Frustrating spins 1 on a triangulated polyhedron with 8 vertices

All 8 sites have spin s = 1. H = Σ J Sᵢ·Sⱼ over 18 bonds:
J = 3 on 1–5, 1–7, 3–5, 3–7, 4–5, 4–7, 5–8, 7–8
J = 1 on 2–5, 2–7, 5–6, 6–7
J = x on 1–2, 2–3, 3–4, 4–6, 5–7, 6–8
As x rises from 0, bound the first point x* at which the ground state's total spin changes.

Bounds are rounded outwards (lower ones down, upper ones up), and the intercepts and slopes of the states' lines are rounded up. Percentages come from the printed bounds.

Write H = A + xB. For x ≤ 0, Lieb–Mattis applies to the sublattices {1,2,3,4,6,8} and {5,7}, of spins 6×1 = 6 and 2×1 = 2, so S = 4. Let E be the lowest energy with S = 4, and F that of the other 8 sectors. Certified diagonalization (<0.1 s) gives, at x = 0:
S | multiplets | energy ≥ | slope ⟨B⟩ ≤
0 | 91 | −26.001 | −2.999
1 | 232 | −28.001 | −0.499
2 | 280 | −30.001 | 2.001
3 | 238 | −31.633 | 3.901
4 | 154 | −33.337 | 5.836
5 | 76 | −22.129 | 5.751
6 | 28 | −8.231 | 5.758
7 | 7 | 8.455 | 5.846
The one sector left out has energy ≥ 27.999.

Split B into solvable pieces, with S(…) summing spins:
  S₂·S(1,3) ≥ −1×(2 + 1) = −3; likewise S₆·S(4,8)
  S₃·S₄ ≥ −1×(1 + 1) = −2
  S₅·S₇ ≥ −1×(1 + 1) = −2
So B ≥ −2×3 − 2 − 2 = −10. By Weyl, F ≥ −31.633 − 10x while E's state at x = 0 gives E ≤ −33.336 + 5.836x, so x* ≥ 1.703/15.836 ≥ 0.107.

E and F are concave, so they lie above their chords and below their states' lines ⟨A⟩ + x⟨B⟩. The spin holds while one of E's lines is under F's chords, and has changed once one of F's lines is under E's chords. A coarse scan first finds the spin changed at x = 1, so start there.
x = 1: E ≥ −27.557 with line −33.262 + 5.706x, and F ≥ −29.452 (S = 0) with line −25.666 − 3.784x.
  −33.336 + 5.836x minus F's chord is −1.703 at 0 and 1.952 at 1, so x* ≥ 1×1.703/3.655 ≥ 0.46.
  −25.666 − 3.784x minus E's chord is 7.671 at 0 and −1.893 at 1, so x* ≤ 1×7.671/9.564 ≤ 0.81.
x = 0.6: E ≥ −29.854 with line −33.316 + 5.772x, and F ≥ −29.454 (S = 3) with line −31.475 + 3.372x.
  [0, 0.6] is safe: at worst, at 0.6, −29.852 < −29.454.
  −33.316 + 5.772x minus F's chord is −0.3988 at 0.6 and 1.908 at 1, so x* ≥ 0.6 + 0.4×0.3988/2.3068 ≥ 0.66.
  −31.475 + 3.372x minus E's chord is 0.4022 at 0.6 and −0.546 at 1, so x* ≤ 0.6 + 0.4×0.4022/0.9482 ≤ 0.77.
x = 0.8: E ≥ −28.702 with line −33.294 + 5.742x, and F ≥ −28.926 (S = 2) with line −28.914 − 0.013x.
  −33.316 + 5.772x minus F's chord is −0.3988 at 0.6 and 0.2276 at 0.8, so x* ≥ 0.6 + 0.2×0.3988/0.6264 ≥ 0.727.
  −28.914 − 0.013x minus E's chord is 0.9322 at 0.6 and −0.2224 at 0.8, so x* ≤ 0.6 + 0.2×0.9322/1.1546 ≤ 0.762.
x = 0.75: E ≥ −28.989 with line −33.301 + 5.75x, and F ≥ −28.957 (S = 3) with line −31.392 + 3.248x.
  [0.6, 0.75] is safe: at worst, at 0.75, −28.988 < −28.957.
  −33.301 + 5.75x minus F's chord is −0.0315 at 0.75 and 0.225 at 0.8, so x* ≥ 0.75 + 0.05×0.0315/0.2565 ≥ 0.7561.
  −28.914 − 0.013x minus E's chord is 0.06525 at 0.75 and −0.2224 at 0.8, so x* ≤ 0.75 + 0.05×0.06525/0.28765 ≤ 0.7614.
x = 0.765: E ≥ −28.9028 with line −33.2994 + 5.7474x, and F ≥ −28.9273 (S = 2) with line −29.0269 + 0.1304x.
  −33.2994 + 5.7474x minus F's chord is −0.03185 at 0.75 and 0.024661 at 0.765, so x* ≥ 0.75 + 0.015×0.03185/0.056511 ≥ 0.7584.
  −29.0269 + 0.1304x minus E's chord is 0.0599 at 0.75 and −0.024344 at 0.765, so x* ≤ 0.75 + 0.015×0.0599/0.084244 ≤ 0.7607.

So 0.7584 ≤ x* ≤ 0.7607. The width is 0.30% of the lower end, and Weyl's bound reached 14% of that end. To first order in x, S = 0 would cross at (−26.001 + 33.337)/(5.836 + 2.999) ≈ 0.830. Classical spins start to cant near 0.834. Further diagonalization finds a ground state with S = 2 at x = 0.763; S = 0 at x = 1, 1.5, 2, 3, 5 and 10.